Magnetization steps of spins 1/2 on a gyroelongated hexagonal pyramid

All 13 sites have spin s = 1/2. H = Σ J Sᵢ·Sⱼ over 30 bonds:
J = 1 on the path 1–2–…–12, 1–6, 1–7, 1–8, 1–13, 2–8, 2–9, 2–13, 3–9, 3–10, 3–13, 4–10, 4–11, 4–13, 5–11, 5–12, 5–13, 6–12, 6–13, 7–12
Bound the lowest energy E(S) of each total spin. With M the total Sᶻ, which M are provably the ground state's in H − hM?

Bounds on E(S) are rounded outwards (lower ones down, upper ones up), and the largest ε is rounded up. Gaps, steps and percentages come from the printed numbers.

The polarized state has E(13/2) = 30×0.25 = 7.5. A magnon Σ uᵢS⁻ᵢ lowers this by ε if εuᵢ = Σⱼ J sⱼ(uᵢ − uⱼ). Here Σⱼ J sⱼ is 2.5 on {1…6}, 2 on {7…12} and 3 on {13}, which leads to ε(ε − 3)(ε − 7/2)(ε² − (7/2)ε + 9/4)²(ε² − (11/2)ε + 13/2)(ε² − (11/2)ε + 29/4)² = 0. The largest ε is the top root of ε² − (11/2)ε + 13/2, just under 3.7808. Magnons are bosons whose hard cores and SᶻSᶻ repulsion (J > 0) only raise the energy, so E(13/2 − k) ≥ 7.5 − 3.7808k, and ε is the saturation field.

For S = 5/2, split H − (51/16)M into solvable pieces, whose minima add up to a lower bound. S(A) sums the spins on the sites A, and a ⊗ b → c gives the sizes of two spins and of their sum. M′ is a piece's own M:
  (1/2) S₇·S₈ − (1/2)M′ is least at 1/2 ⊗ 1/2 → 0: (1/2)×(−3/4) − (1/2)×0 = −3/8; likewise S₇·S₁₂, S₈·S₉, S₉·S₁₀, S₁₀·S₁₁ and S₁₁·S₁₂
  (1/4) S(1,2,8)² − (11/16)M′ is least at spin 1/2: (1/4)×(3/4) − (11/16)×(1/2) = −5/32; likewise S(1,6,7)², S(2,3,9)², S(3,4,10)², S(4,5,11)² and S(5,6,12)²
  (1/4) S(1,2,13)² − (17/32)M′ is least at spin 1/2: (1/4)×(3/4) − (17/32)×(1/2) = −5/64; likewise S(1,6,13)², S(2,3,13)², S(3,4,13)², S(4,5,13)² and S(5,6,13)²
  (1/4) S(1,7,8)² − (3/4)M′ is least at spin 1/2: (1/4)×(3/4) − (3/4)×(1/2) = −3/16; likewise S(2,8,9)², S(3,9,10)², S(4,10,11)², S(5,11,12)² and S(6,7,12)²
Bonds in several pieces get their full J: 2×1/2 = 1 on 1–2, 1–7, 1–13, 7–8 (and bonds equivalent by symmetry). The pieces' fields total 3/4 + 2×11/16 + 2×17/32 = 51/16 on 1…6; 2×3/4 + 11/16 + 2×1/2 = 51/16 on 7…12; 6×17/32 = 51/16 on 13. Subtract the squares' s(s+1) terms, 81/8. The sum is −6×3/8 − 6×5/32 − 6×5/64 − 6×3/16 − 81/8 = −477/32, so at M = S, E(S) ≥ −477/32 + (51/16)S.

A moment bound minimizes ⟨H⟩ requiring only ⟨O†O⟩ ≥ 0 for spin polynomials O of a given degree (at degree 3, scalars and vectors on connected sites), and that S² acts as S(S+1) in the moments used. From degree 2 it also uses two facts about a sector's lowest state: ⟨[H, Sᵢ·Sⱼ×Sₖ]⟩ = 0, and ⟨[O, [H, O]]⟩ ≥ 0 for O = Σ c Sᵢ·Sⱼ. At S = 5/2 the sizes are 11 (<0.1 s), 216 (0.4 s) and 1472 (3 s) moments. Certified bounds on E(S), with the pieces retuned for each S:
S | multiplets | magnons ≥ | pieces ≥ | degree 1 ≥ | degree 2 ≥ | degree 3 ≥ | trial ≤
11/2 | 12 | 3.719 | 3.225 | −0.813 | 3.672 | 3.719 | 3.720
9/2 | 65 | −0.062 | −0.375 | −3.563 | 0.469 | 0.701 | 0.745
7/2 | 208 | −3.843 | −3.738 | −5.813 | −2.196 | −2.026 | −1.875
5/2 | 429 | −7.624 | −6.938 | −7.563 | −4.270 | −4.112 | −3.775
3/2 | 572 | −11.404 | −8.250 | −8.813 | −5.741 | −5.587 | −5.357
1/2 | 429 | −15.185 | −8.250 | −9.563 | −6.558 | −6.371 | −6.205

Relative to the spectrum's width, about 7.5 + 6.205 = 13.705, the worst gaps to the trial energies are 66% for magnons (at S = 1/2), 23% for pieces (at S = 5/2), 33% for degree 1 (at S = 11/2), 3.6% for degree 2 (at S = 5/2) and 2.5% for degree 3 (at S = 5/2).

M = S is lowest wherever its trial energy − hS is below the lower bound − hS′ of every other spin S′. That proves these steps below saturation:
  M = 1/2 between h = 0 and −5.587 + 6.205 = 0.618
  M = 3/2 between h = −5.357 + 6.371 = 1.014 and −4.112 + 5.357 = 1.245
  M = 7/2 between h = −1.875 + 4.112 = 2.237 and 0.701 + 1.875 = 2.576
  M = 9/2 between h = 0.745 + 2.026 = 2.771 and 3.719 − 0.745 = 2.974
  M = 11/2 between h = 3.72 − 0.701 = 3.019 and 7.5 − 3.72 = 3.78
The widest of these, at 11/13 of the full M, spans 20% of the saturation field. The table leaves M = 5/2 undecided.